A lower bound worked in full for H₃GeCH₂, (3e, 3o)

The model geometry is Cs, with these bond lengths in Å: Ge–C 1.92; C–H1, C–H2 1.09; Ge–H3 1.54; Ge–H4, Ge–H5 1.54. Angles: H3–Ge–C 111°, H4–Ge–C 110°, H1–C–Ge 122°. Dihedrals: H3–Ge–C–H1 −89°, H4–Ge–C–H1 31°, H5–Ge–C–H1 151°. H is the Coulomb Hamiltonian of 3 electrons in the 3 natural orbitals of a ²A′ CASSCF/cc-pVDZ solution, with 20 inner orbitals (14 a′, 6 a″) kept full.

Orbitals (Cs labels; main atomic weights):
1 (a′): σ(Ge–H3); H3 1s 54%, Ge 4p 35%
2 (a′): C 2p
3 (a′): σ*(Ge–H3); H3 1s 41%, Ge 4p 31%

With E_pq = Σ_σ a†_pσ a_qσ, and leaving out the constant energy of the nuclei and inner orbitals, H = Σ h_pq E_pq + ½ Σ (pq|rs)(E_pq E_rs − δ_qr E_ps). The integrals below, rounded to whole millihartrees (mEh), define this finite model, whose lower bounds say nothing about the continuum. Those not related to them by permutation symmetry are zero.
h₁₁ = −1256, h₂₂ = −793, h₃₃ = −595, h₁₂ = −11, h₁₃ = 78, h₂₃ = 51
(11|11) = 543, (22|22) = 517, (33|33) = 556, (11|22) = 211, (11|33) = 529, (22|33) = 220
(12|12) = 10, (13|13) = 133, (23|23) = 11
(11|12) = 40, (11|13) = −100, (11|23) = −39, (12|13) = −23, (12|22) = −31, (12|23) = −7, (12|33) = 39, (13|22) = 16, (13|23) = 21, (13|33) = −119, (22|23) = 34, (23|33) = −41

Enclose its lowest doublet energy E by a trial state and a certificate short enough to check.

Energy bounds are rounded outwards (lower ones down, upper ones up), and floors on eigenvalues and the certificate's constant are rounded down. Gaps come from the printed energies.

The determinant Φ with occupations |210⟩ has E₀ = 2h₁₁ + h₂₂ + (11|11) + 2(11|22) − (12|12) = −2350. These orthogonal functions have its spin:
E₃₁²Φ/2, with coupling to Φ (13|13) = 133, lies −2h₁₁ + 2h₃₃ − (11|11) + (33|33) − 2(11|22) + 2(22|33) + (12|12) − (23|23) = 1352 above it
E₂₁E₃₁Φ, with coupling to Φ (12|13) = −23, lies −2h₁₁ + h₂₂ + h₃₃ − (11|11) + (22|22) − 2(11|22) + 2(22|33) + (12|12) − (23|23) = 1115 above it
E₃₁E₃₂Φ, with coupling to Φ (13|23) = 21
On Φ and these, H − E₀ has the lower triangle [0; 133, 1352; −23, 44, 1115; 21, −46, 7, 1385]. The coefficients 1, −0.1, 0.02, −0.02 give E ≤ −2350 − 14.2056/1.0108 ≤ −2364.05. Full CI, which is numerically exact, gives E ≤ −2364.207, so the correlation energy E₀ − E is 14.207 mEh.

On 3 electrons, H is a sum over pairs of K = (h + h′)/2 + v, where h and h′ act on the pair's two electrons and v is their repulsion. A doublet has on average 1.5 singlet and 1.5 triplet pairs. Each costs at least K's lowest eigenvalue for its spin (the D condition). The normalized pair 11 has 2×(−1256)/2 + 543 = −713.0, and 12 has (−1256 − 793)/2 + 211 ± 10. Here are K's blocks, as rounded lower triangles, each with a floor on its eigenvalues that was proved by exact elimination.
Singlet 11, 12, 13, 22, 23, 33: [−713.0; 48.8, −803.5; −86.3, −36.5, −263.5; 10.0, −51.6, −9.9, −276.0; −32.5, 48.0, 54.5, 84.1, −463.0; 133.0, 29.7, −113.1, 11.0, −21.9, −39.0] ≥ −841.8
Triplet 12, 13, 23: [−823.5; 9.5, −529.5; −62.0, 12.5, −485.0] ≥ −835.0
So E ≥ −1.5×841.8 − 1.5×835.0 = −2515.2, a gap of 1063% of the correlation energy.

Holes give the Q condition. The full shell has the Fock elements F₁₁ = −1256 + 543 + 2×211 − 10 + 2×529 − 133 = 624, F₂₂ = −793 + 517 + 2×211 − 10 + 2×220 − 11 = 565, F₃₃ = −595 + 556 + 2×529 − 133 + 2×220 − 11 = 1315, F₁₂ = 55, F₁₃ = −102 and F₂₃ = −11, and the energy tr(h + F) = −140. Its 3 holes have −F for h and the same repulsion, and form 1.5 singlet and 1.5 triplet pairs.
Singlet 11, 12, 13, 22, 23, 33: [−81.0; 17.7, −373.5; −69.3, −56.5, −307.5; 10.0, −82.7, −9.9, −48.0; −32.5, 60.0, 32.5, 55.9, −709.0; 133.0, 29.7, −96.2, 11.0, −50.2, −759.0] ≥ −818.3
Triplet 12, 13, 23: [−393.5; −10.5, −573.5; −74.0, −9.5, −731.0] ≥ −747.3
So E ≥ −140 − 1.5×818.3 − 1.5×747.3 = −2488.4, a gap of 874%.

Subtracting squares first does better. Let γ_pq = ⟨E_pq⟩ and Γ_pq,rs = Σ_στ ⟨a†_pσ a†_qτ a_sτ a_rσ⟩ = Γ_qp,sr = Γ_rs,pq in a real state, so that ⟨H⟩ = Σ h_pq γ_pq + ½ Σ (pr|qs) Γ_pq,rs. ‖B‖² is ⟨B†B⟩ summed over any spin components, P†_pq = a†_p↑a†_q↓ + a†_q↑a†_p↓ (one term if p = q), and σ_pq = a†_p σ a_q with Pauli's matrices.
s₁ = ‖P†₁₁ + 0.19P†₁₂ + 0.1P†₃₃ − 0.03P†₂₃‖² = 1.084 − 1.0361γ₁₁ − 0.037γ₂₂ − 0.0109γ₃₃ − 0.38γ₁₂ + 0.0114γ₁₃ + 0.006γ₂₃ + 0.5Γ₁₁,₁₁ + 0.0361Γ₁₂,₁₂ + 0.0361Γ₁₂,₂₁ + 0.0009Γ₂₃,₂₃ + 0.0009Γ₂₃,₃₂ + 0.005Γ₃₃,₃₃ + 0.38Γ₁₁,₁₂ − 0.06Γ₁₁,₂₃ + 0.1Γ₁₁,₃₃ − 0.0114Γ₁₂,₂₃ − 0.0114Γ₁₂,₃₂ + 0.038Γ₁₂,₃₃ − 0.006Γ₂₃,₃₃
s₂ = ‖σ₁₁ + 0.72σ₁₃ + 0.36σ₁₂ − 0.07σ₃₁‖² = 3.0147γ₁₁ + 0.3888γ₂₂ + 1.5552γ₃₃ + 2.16γ₁₂ + 4.32γ₁₃ + 1.5552γ₂₃ − 3Γ₁₁,₁₁ − 0.2592Γ₁₂,₁₂ − 0.1296Γ₁₂,₂₁ − 1.0466Γ₁₃,₁₃ − 0.5233Γ₁₃,₃₁ − 2.16Γ₁₁,₁₂ − 3.9Γ₁₁,₁₃ + 0.1512Γ₁₁,₂₃ + 0.3024Γ₁₁,₃₃ − 1.0368Γ₁₂,₁₃ − 0.5184Γ₁₂,₃₁
s₃ = ‖P†₂₂ + 0.09P†₁₁‖² = 1.0081 − 0.0081γ₁₁ − γ₂₂ + 0.00405Γ₁₁,₁₁ + 0.5Γ₂₂,₂₂ + 0.09Γ₁₁,₂₂
s₄ = ‖σ₁₃ − 0.78σ₁₁ + 0.13σ₁₂ − 0.1σ₃₁‖² = 1.8552γ₁₁ + 0.0507γ₂₂ + 3γ₃₃ − 0.6084γ₁₂ − 4.68γ₁₃ + 0.78γ₂₃ − 1.8252Γ₁₁,₁₁ − 0.0338Γ₁₂,₁₂ − 0.0169Γ₁₂,₂₁ − 2.02Γ₁₃,₁₃ − 1.01Γ₁₃,₃₁ + 0.6084Γ₁₁,₁₂ + 4.212Γ₁₁,₁₃ + 0.078Γ₁₁,₂₃ + 0.6Γ₁₁,₃₃ − 0.52Γ₁₂,₁₃ − 0.26Γ₁₂,₃₁

In ⟨H⟩ − 702.8s₁ − 64.2s₂ − 164.9s₃ − 8.1s₄, these coefficients change:
constant: −1.084×702.8 − 1.0081×164.9 ≥ −928.08
γ₁₁: −1256 + 1.0361×702.8 − 3.0147×64.2 + 0.0081×164.9 − 1.8552×8.1 ≈ −735.06
γ₂₂: −793 + 0.037×702.8 − 0.3888×64.2 + 164.9 − 0.0507×8.1 ≈ −627.47
γ₃₃: −595 + 0.0109×702.8 − 1.5552×64.2 − 3×8.1 ≈ −711.48
γ₁₂: −22 + 0.38×702.8 − 2.16×64.2 + 0.6084×8.1 ≈ 111.32
γ₁₃: 156 − 0.0114×702.8 − 4.32×64.2 + 4.68×8.1 ≈ −91.45
γ₂₃: 102 − 0.006×702.8 − 1.5552×64.2 − 0.78×8.1 ≈ −8.38
Γ₁₁,₁₁: 271.5 − 0.5×702.8 + 3×64.2 − 0.00405×164.9 + 1.8252×8.1 ≈ 126.82
Γ₁₂,₁₂: 211 − 0.0361×702.8 + 0.2592×64.2 + 0.0338×8.1 ≈ 202.54
Γ₁₂,₂₁: 10 − 0.0361×702.8 + 0.1296×64.2 + 0.0169×8.1 ≈ −6.91
Γ₁₃,₁₃: 529 + 1.0466×64.2 + 2.02×8.1 ≈ 612.55
Γ₁₃,₃₁: 133 + 0.5233×64.2 + 1.01×8.1 ≈ 174.78
Γ₂₂,₂₂: 258.5 − 0.5×164.9 = 176.05
Γ₂₃,₂₃: 220 − 0.0009×702.8 ≈ 219.37
Γ₂₃,₃₂: 11 − 0.0009×702.8 ≈ 10.37
Γ₃₃,₃₃: 278 − 0.005×702.8 ≈ 274.49
Γ₁₁,₁₂: 80 − 0.38×702.8 + 2.16×64.2 − 0.6084×8.1 ≈ −53.32
Γ₁₁,₁₃: −200 + 3.9×64.2 − 4.212×8.1 ≈ 16.26
Γ₁₁,₂₂: 10 − 0.09×164.9 ≈ −4.84
Γ₁₁,₂₃: −46 + 0.06×702.8 − 0.1512×64.2 − 0.078×8.1 ≈ −14.17
Γ₁₁,₃₃: 133 − 0.1×702.8 − 0.3024×64.2 − 0.6×8.1 ≈ 38.45
Γ₁₂,₁₃: −78 + 1.0368×64.2 + 0.52×8.1 ≈ −7.23
Γ₁₂,₂₃: −14 + 0.0114×702.8 ≈ −5.99
Γ₁₂,₃₁: −46 + 0.5184×64.2 + 0.26×8.1 ≈ −10.61
Γ₁₂,₃₂: 32 + 0.0114×702.8 ≈ 40.01
Γ₁₂,₃₃: 42 − 0.038×702.8 ≈ 15.29
Γ₂₃,₃₃: −82 + 0.006×702.8 ≈ −77.78
Sharing each, unrounded, among its equal moments gives new integrals, and a new K.
Singlet 11, 12, 13, 22, 23, 33: [−481.43; 1.65, −485.64; −20.83, −11.01, 64.06; −4.84, −4.48, −9.90, −275.37; −10.02, −5.85, 87.83, 45.12, −439.74; 38.45, 10.81, −200.62, 11.00, −57.96, −162.51] ≥ −486.44
Triplet 12, 13, 23: [−471.81; −0.40, −285.50; −0.14, 45.83, −460.48] ≥ −471.84
So E ≥ −928.08 − 1.5×486.44 − 1.5×471.84 = −2365.50, a gap of 9.1%, and with the short trial state −2365.50 ≤ E ≤ −2364.05.

What each square buys, with the weights optimized afresh each time:
square | E ≥ with those up to it | E ≥ with all but it
s₁ | −2431.7 | −2468.7
s₂ | −2380.8 | −2431.7
s₃ | −2366.1 | −2380.8
s₄ | −2365.5 | −2366.1

A semidefinite program over all squares of aa, a†a† and a†a (DQG) certifies −2364.235 (a gap of 0.20%, in 0.02 s). Adding T1 and T2′, the sums of two squares of cubic operators whose three-electron terms cancel, gives −2364.208 (exact but for rounding).